Energy bounds for the spin-1 XXZ chain with correlated random bonds

An infinite chain has spins Sₙ of length 1 (ħ = 1). A bond of type A adds SˣₙSˣₙ₊₁ + SʸₙSʸₙ₊₁ + 2 SᶻₙSᶻₙ₊₁ to H, and one of type B adds 0.25 (SˣₙSˣₙ₊₁ + SʸₙSʸₙ₊₁) + 0.5 SᶻₙSᶻₙ₊₁. Each site adds 0.5 (Sᶻₙ)². The letters form a Markov chain: A follows A with probability 1/4, and follows B with probability 3/4. Bound the ground-state energy per site, e.

Bounds are rounded outwards (lower ones down, upper ones up). Gaps and percentages come from the printed numbers.

A and B have frequencies 1/2 and 1/2. Share each term equally among the windows of three spins that hold it. H is the sum of the windows' operators, so e is at least the mean of their lowest levels.

bonds | frequency | operator | lowest level
AA | 1/8 | 0.5 (Sˣ₁Sˣ₂ + Sʸ₁Sʸ₂) + Sᶻ₁Sᶻ₂ + 0.5 (Sˣ₂Sˣ₃ + Sʸ₂Sʸ₃) + Sᶻ₂Sᶻ₃ + (1/6) (Sᶻ₁)² + (1/6) (Sᶻ₂)² + (1/6) (Sᶻ₃)² | −1.8096
AB | 3/8 | 0.5 (Sˣ₁Sˣ₂ + Sʸ₁Sʸ₂) + Sᶻ₁Sᶻ₂ + 0.125 (Sˣ₂Sˣ₃ + Sʸ₂Sʸ₃) + 0.25 Sᶻ₂Sᶻ₃ + (1/6) (Sᶻ₁)² + (1/6) (Sᶻ₂)² + (1/6) (Sᶻ₃)² | −1.1389
BA | 3/8 | 0.125 (Sˣ₁Sˣ₂ + Sʸ₁Sʸ₂) + 0.25 Sᶻ₁Sᶻ₂ + 0.5 (Sˣ₂Sˣ₃ + Sʸ₂Sʸ₃) + Sᶻ₂Sᶻ₃ + (1/6) (Sᶻ₁)² + (1/6) (Sᶻ₂)² + (1/6) (Sᶻ₃)² | −1.1389
BB | 1/8 | 0.125 (Sˣ₁Sˣ₂ + Sʸ₁Sʸ₂) + 0.25 Sᶻ₁Sᶻ₂ + 0.125 (Sˣ₂Sˣ₃ + Sʸ₂Sʸ₃) + 0.25 Sᶻ₂Sᶻ₃ + (1/6) (Sᶻ₁)² + (1/6) (Sᶻ₂)² + (1/6) (Sᶻ₃)² | −0.2362

So e ≥ −1.1099.

From above, cut the chain into blocks in symmetrized ground states, so that cut bonds average to zero. For example, open blocks have ground energies −2.000 for A, −0.183 for B, −5.049 for AAA, −3.282 for AAB, −4.076 for ABA, −2.247 for ABB, −2.103 for BAB and −0.504 for BBB. Cuts chosen from left to right, each after seeing the bonds of the longest allowed block and the next bond, give e ≤ −0.807 for blocks of up to 2 spins, −0.925 for 4, −0.947 for 6 and −0.955 for 8.

In the optimized lower bounds below, each window may pass to the next any operator on their common spins, which can beat the shares printed above. A gap is the distance to −0.955, as a fraction of that bound's depth below the infinite-temperature energy of 1/3.

spins | words | equal shares | gap | optimized | gap | time
3 | 4 | −1.1099 | 12% | −1.055 | 7.8% | 0.3 s
4 | 8 | −1.080 | 9.7% | −1.026 | 5.5% | 2 s

Hence −1.026 ≤ e ≤ −0.955. The lower bound comes from the optimized windows of four spins in this table, by a separate certificate that is not printed. As an uncertified estimate, a matrix-product state on a typical sample of 1500 bonds has −0.978 per site, which suggests that roughly 32% of this gap is the upper bound's.